Stability against breakup of charges (−1, −1, −1, +2, +1) of masses (10, 10, 1.5, 1, 1) in a plane

Five point charges move in a continuous plane, with H = Σ pᵢ²/2mᵢ + Σᵢ<ⱼ qᵢqⱼ/rᵢⱼ and ħ = 1. Particles 1 to 5 have charges −1, −1, −1, +2, +1 and masses 10, 10, 1.5, 1, 1. E is the bottom of the spectrum, at zero total momentum, with identical particles symmetric in space. Labels such as 14 name groups of particles. Is there a bound state, and by how much?

All bounds are rounded outwards (lower ones down, upper ones up), with T and the required −V rounded up. Percentages come from the printed numbers and, except the first trial function's, are rounded down.

By the HVZ theorem the continuum starts at the lowest breakup into two fragments. A trial energy proves binding only against lower bounds on those. A fragment with no attraction counts as 0, and a pair with attraction −g/r and ν = 1/mᵢ + 1/mⱼ has −2g²/ν. Triples are bounded below by a verified local energy (Barta) or by their pairs, and quadruples by a splitting into triples. Upper bounds come from Gaussians or from their own breakups. Rounded outwards:
14, 24: g = 2, ν = 1.1, energy [−7.2728, −7.2727]
15, 25: g = 1, ν = 1.1, energy [−1.8182, −1.8181]
34: g = 2, ν = 5/3, energy −4.8
35: g = 1, ν = 5/3, energy −1.2
124: [−12.3899, −12.3273], at least 69% below its pair 14
125: [−2.2270, −2.2099], at least 21% below its pair 15
134, 234: [−9.7288, −9.6768], at least 33% below its pair 14
135, 235: [−1.8662, −1.8562], at least 2.0% below its pair 15
145, 245: [−7.2852, −7.2727], not shown to be below its pair 14
345: [−4.8072, −4.8000], not shown to be below its pair 34
1234: [−13.5958, −12.3697]
1235: [−2.5924, −2.2099]
1245: [−13.7026, −12.3415]
1345, 2345: [−10.4566, −9.7017]

The breakups, up to symmetry, are:
fragments | their charges | energy
124 + 35 | 0, 0 | [−13.5899, −13.5273]
1234 + 5 | −1, +1 | [−13.5958, −12.3697]
1245 + 3 | +1, −1 | [−13.7026, −12.3415]
134 + 25 | 0, 0 | [−11.5470, −11.4949]
1345 + 2 | +1, −1 | [−10.4566, −9.7017]
135 + 24 | −1, +1 | [−9.1390, −9.1289]
145 + 23 | +2, −2 | [−7.2852, −7.2727]
125 + 34 | −1, +1 | [−7.0270, −7.0099]
345 + 12 | +2, −2 | [−4.8072, −4.8000]
1235 + 4 | −2, +2 | [−2.5924, −2.2099]
123 + 45 | −3, +3 | 0
The threshold is in [−13.7026, −13.5273]. If the lowest breakup has oppositely charged fragments, their 1/r tail binds them. So it's enough to get below the breakups whose fragments aren't oppositely charged, which lie at or above −13.5899 (124 + 35).

A first trial function is exp(−Σ aᵢⱼrᵢⱼ²), with a₁₄ = a₂₄ = 3.5, a₁₅ = a₂₅ = 0.0087, a₃₄ = 0.015, a₃₅ = 0.56 and the rest zero. Its kinetic energy is Σaν ≈ (2 × 3.5 × 1.1 + 2 × 0.0087 × 1.1 + 0.015 × 5/3 + 0.56 × 5/3) ≈ 8.68. Each ⟨1/r⟩ is √(2π/Ω), where Ω is the pair's resistance in a network of conductances aᵢⱼ: Ω₁₂ = 0.5700, Ω₁₃ = Ω₂₃ = 31.55, Ω₁₄ = Ω₂₄ = 0.2852, Ω₁₅ = Ω₂₅ = 31.41, Ω₃₄ = 31.41, Ω₃₅ = 1.760, Ω₄₅ = 31.28. The potential energy is 3.320 + 2 × 0.4463 − 4 × 4.694 − 2 × 0.4473 − 2 × 0.4473 − 1.889 + 2 × 0.4482 ≈ −17.35. The total, about −8.67, is 37% short of −13.7026.

Sums of such Gaussians, symmetrized and with every aᵢⱼ locally optimized as a random search adds terms, under a growing cap on their widths, give in ball arithmetic the upper bounds U. Margins are relative, and rounded down.
Gaussians | U | margin below −13.7026 | below −13.5273 (no proof) | seconds
1 | −10.88 | −20.6% | −19.6% | 0.08
4 | −13.09 | −4.48% | −3.24% | 0.4
12 | −13.46 | −1.78% | −0.498% | 1.3
35 | −13.8181 | 0.842% | 2.14% | 2.9
100 | −13.8961 | 1.41% | 2.72% | 7.6
300 | −13.9097 | 1.51% | 2.82% | 35

U first passes −13.7026 with 35 Gaussians. The system is bound, by at least 0.207. A separate splitting of H into triples gives E ≥ −18.194, so the binding energy is at most 4.67.

In the last trial state (⟨1/r⟩ is rounded so as to raise the energy, and ⟨r⟩ is uncertified):
pairs | qᵢqⱼ | ⟨1/r⟩ | ⟨r⟩ | ⟨r⟩ of the pair alone
12 | +1 | 4.3694 | 0.320 | –
13, 23 | +1 | 2.1445 | 0.762 | –
14, 24 | −2 | 6.9056 | 0.283 | 0.275
15, 25 | −1 | 2.4729 | 0.783 | 0.550
34 | −2 | 2.7157 | 0.743 | 0.417
35 | −1 | 2.4526 | 0.769 | 0.833
45 | +2 | 1.9876 | 0.827 | –
Its potential energy is thus V ≤ −27.818, and its kinetic energy is found to be T ≤ 8.6983/m₁ + 8.6983/m₂ + 1.4682/m₃ + 9.8992/m₄ + 1.2922/m₅. For other masses the same state, best dilated, gives E ≤ −V²/(4T). That proves binding if it's below each breakup whose fragments don't have opposite charges, since a 1/r tail binds any that do. For a fragment of three or more, lighter particles keep the lower bound, and ones f times as heavy at worst multiply it by f. For example:
change | T | E ≤ | those breakups ≥ | verdict
m₁ × 0.8 | 14.128 | −13.693 | −13.590 (124 + 35) | bound
m₁ × 1.25 | 13.736 | −14.084 | −16.688 (124 + 35) | undecided
m₃ × 0.8 | 14.155 | −13.667 | −13.481 (124 + 35) | bound
m₃ × 1.25 | 13.715 | −14.105 | −13.980 (134 + 25) | bound
m₄ × 0.8 | 16.385 | −11.807 | −13.590 (124 + 35) | undecided
m₄ × 1.25 | 11.931 | −16.214 | −16.688 (124 + 35) | undecided
m₅ × 0.8 | 14.233 | −13.592 | −13.434 (124 + 35) | bound
m₅ × 1.25 | 13.652 | −14.170 | −13.754 (124 + 35) | bound
m₁ and m₂ × 0.8 | 14.345 | −13.486 | −13.590 (124 + 35) | undecided
m₁ and m₂ × 1.25 | 13.562 | −14.264 | −16.688 (124 + 35) | undecided
At the original masses it's enough that −V ≥ 27.612 > √(4 × 13.910 × 13.7026). The repulsions add up to at most 12.64 and can only raise thresholds, so they could all be 1.6% stronger.